Weighted clusters for the SU(3) Heisenberg model on the star lattice with centred triangles, J = (1, 1, 1)

SU(3) spins, each with three colours, sit on the infinite star lattice with centred triangles. Its 2D cell has eight sites (A1 to A6, B1, B2), and A6(0,−1) is A6 shifted by (0,−1) cells. Each cell's 15 bonds form three symmetry classes:
class 1, J₁ = 1: A1–A2, A1–A3, A2–A3, A4–A5, A4–A6, A5–A6 (making triangles)
class 2, J₂ = 1: A1–A6(0,−1), A2–A4, A3–A5(−1,0) (making dimers)
class 3, J₃ = 1: A1–B1, A2–B1, A3–B1, A4–B2, A5–B2, A6–B2 (spokes, making three-arm stars)
H = Σ J Pᵢⱼ counts each bond once. Pᵢⱼ swaps two sites' colours. Bound the ground-state energy per site, e.

Bounds are rounded outwards (lower ones down, upper ones up), and a tiny safety margin can shift even round values. Unless stated otherwise, gaps and percentages come from the printed numbers.

Let p₁, p₂, p₃ be the means of ⟨P⟩ over each class. Then e = 0.75 p₁ + 0.375 p₂ + 0.75 p₃. The contents of Young diagrams with at most three rows show p₂ ≥ −1 on a bond and 3p₁ + 3p₃ ≥ −2 on a tetrahedron (A1, A2, A3, B1). Multiplying by 0.375 and 0.25 and summing gives e ≥ −0.8750.

Any state bounds e from above. These repeat a unit along the given cell vectors, perhaps with commuting or disjoint gates on top, so that interval arithmetic can evaluate them on the infinite lattice.
optimized unit | repeated by | e ≤
eight unentangled spins | (1,0) (0,1) | 0.1667
two 8-site clusters | (1,0) (1,−2) | −0.5416
three 8-site clusters joined by five 3-site and one 2-site gate | (1,1) (1,−2) | −0.5637

For Anderson's cluster bound, spread one cell's total couplings, 6 for p₁, 3 for p₂ and 6 for p₃, over the matching terms in a cluster, to make an operator W. Averaged over its symmetry copies, ⟨W⟩ = 8e in the ground state, so e ≥ λ/8 for its lowest eigenvalue λ. The weights can be tuned, and other terms added with weights that cancel over equivalent places, since neither changes that average. These are five of 35 clusters tried with tuned weights, each the best trade-off of bound and simplicity in its size range, except IV, picked as a weaker contrast:
I, A1 with three of its four neighbours and two further sites: A1, B1, A2, A3, A4, A5(−1,0)
II, B1 with its three neighbours and three further sites: B1, A1, A2, A3, A4, A5(−1,0), A6(0,−1)
III, a class-2 bond with its six neighbours and one further site: A1, A6(0,−1), B1, A3, A2, B2(0,−1), A4(0,−1), A5(0,−1), A4
IV, a class-1 triangle with three of its four neighbours and three further sites: A1, A2, A3, A4, A5(−1,0), A6(0,−1), B2, B2(−1,0), B2(0,−1)
V, a class-2 bond with its six neighbours and three further sites: A1, A6(0,−1), B1, A3, A2, B2(0,−1), A4(0,−1), A5(0,−1), A4, A5(−1,0), A2(0,−1)

The table has certified lower bounds on e, with the number of free weights in brackets. The gap is from a row's best bound to the best trial state's energy, relative to 1.1887, that state's depth below the infinite-temperature energy 0.625.
cluster | sites | bonds by class | equal weights | tuned weights | added pair terms | added three-site terms | gap | seconds
I | 6 | 3+2+3 | −0.7501 | −0.6624 (2) | −0.6623 (3) | −0.6609 (6) | 8.2% | 0.2
II | 7 | 3+3+3 | −0.6554 | none free | none free | none free | 7.7% | <0.1
III | 9 | 6+2+6 | −0.7879 | −0.6479 (11) | −0.6439 (23) | −0.6354 (70) | 6.0% | 2
IV | 9 | 3+3+3 | −1.4324 | none free | none free | none free | 73% | 0.1
V | 11 | 6+4+6 | −0.7004 | −0.6319 (13) | −0.6285 (40) | not run | 5.5% | 9
On V, tuned weights close 50% of the gap from −0.7004 and added pair terms 2.5%. The 7 sites of II beat the 9 of IV by 0.777.

Number the sites of V from 1 to 11. Each row's terms share its weight evenly.
for | terms | equal weight | mean in a ground state of that W | tuned weight
p₁ | 1–4 | 1 | −0.380 | 1.378
p₁ | 1–5 | 1 | −0.380 | 1.378
p₁ | 2–7 | 1 | 0.390 | 0.741
p₁ | 2–8 | 1 | −0.956 | 0.596
p₁ | 4–5 | 1 | 0.778 | 1.433
p₁ | 7–8 | 1 | 0.284 | 0.474
p₂ | 1–2 | 0.75 | 0.045 | 1.405
p₂ | 4–10 | 0.75 | −0.807 | 0.654
p₂ | 5–9 | 0.75 | −0.807 | 0.653
p₂ | 7–11 | 0.75 | −0.993 | 0.288
p₃ | 1–3 | 1 | −0.967 | 1.439
p₃ | 2–6 | 1 | −0.956 | 0.763
p₃ | 3–4 | 1 | −0.389 | 1.338
p₃ | 3–5 | 1 | −0.389 | 1.338
p₃ | 6–7 | 1 | 0.284 | 0.632
p₃ | 6–8 | 1 | −1.000 | 0.49
Equal weights let p₁ be −0.956 on 2–8 but 0.778 on the equivalent 4–5. Tuning gives these two terms the weights 0.60 and 1.4, and both means become 0.005 in a mixture of the tuned W's lowest states. For the Young diagrams [4,4,3], [5,3,3], [5,4,2], [6,3,2], [7,2,2], W's lowest levels are −5.0553, −5.0511, −5.0442, −4.8756, −4.2801, and no other sector goes below the least of them. With these rounded weights, interval Cholesky factorization proves W ≥ −5.0554, so e ≥ −0.6320. The table's −0.6319 comes from a separate certificate, with the weights tuned to seven decimals.

That optimum still tells apart operators that the lattice makes equivalent. Added terms equalize the sets (a), (b) and (c) in turn, each the best of up to four tried, using 16 of the 27 further free weights.
set | added terms | mean just before its turn | weight
(a) | P on 1–11 | 0.033 | −0.003
(a) | P on 2–9 | 0.138 | 0.032
(a) | P on 2–10 | 0.138 | 0.032
(a) | P on 9–10 | −0.293 | −0.061
(b) | P on 1–7 | 0.394 | −0.026
(b) | P on 1–8 | 0.361 | −0.015
(b) | P on 1–9 | 0.285 | −0.035
(b) | P on 1–10 | 0.285 | −0.034
(b) | P on 2–4 | 0.405 | 0.03
(b) | P on 2–5 | 0.405 | 0.03
(b) | P on 2–11 | 0.340 | 0.007
(b) | P on 4–9 | 0.297 | 0.025
(b) | P on 5–10 | 0.297 | 0.025
(b) | P on 8–11 | 0.049 | −0.007
(c) | P on 1–6 | 0.318 | −0.091
(c) | P on 2–3 | 0.349 | 0.016
(c) | P on 3–9 | 0.363 | 0.037
(c) | P on 3–10 | 0.363 | 0.038
(c) | P on 6–11 | 0.351 | 0
The 16 earlier weights are now 1.354, 1.354, 0.779, 0.635, 1.344, 0.534, 1.467, 0.613, 0.614, 0.306, 1.4, 0.845, 1.315, 1.315, 0.63, 0.495. With this rounding, W ≥ −5.0303, so e ≥ −0.6288, a gain of 0.0032. With unrounded weights, the three steps bring 66.8%, 25.5% and 7.7% of the gain. The table's −0.6285 comes from a separate certificate, with all 40 free weights tuned to seven decimals.

The best lower bound is the table's entry for V with added pair terms, whose certificate isn't printed. So −0.6285 ≤ e ≤ −0.5637, which is 0.7304 to 0.7952 below the unentangled state's 0.1667. Diagonalizing 8 sites with periods (1,0) (0,1) gives an uncertified −0.6357, which the lower bound rules out for the infinite lattice.
uncertified mean | optimum of cluster V | best trial state | difference × coefficient in e
p₁ | 0.0038 | −0.0954 | −0.0744
p₂ | −0.5079 | −0.2381 | 0.1012
p₃ | −0.5878 | −0.5372 | 0.0380
The last column adds up to 0.0648, which is cluster V's gap.

Retuning cluster III, without added terms, at other values of J₃ gives these bounds, beside its uncertified means:
J₃ | e ≥ | p₁ | p₂ | p₃
0.25 | −0.6579 | −0.84 | −0.22 | 0.30
0.5 | −0.6056 | −0.79 | −0.28 | 0.25
0.75 | −0.5713 | −0.59 | −0.44 | 0.06
1.25 | −0.7607 | 0.02 | −0.53 | −0.61
1.5 | −0.8775 | 0.02 | −0.49 | −0.63
2 | −1.1165 | 0.02 | −0.44 | −0.64
Used as a trial state at another J₃, the original ground state has energy e + (0.75 p₃)(J₃ − 1), which can't be below that row's bound. Since e ≤ −0.5637, J₃ = 2 gives p₃ ≥ (−1.1165 + 0.5637)/0.75 ≥ −0.738 and J₃ = 0.75 gives p₃ ≤ (−0.5713 + 0.5637)/(−0.1875) ≤ 0.041.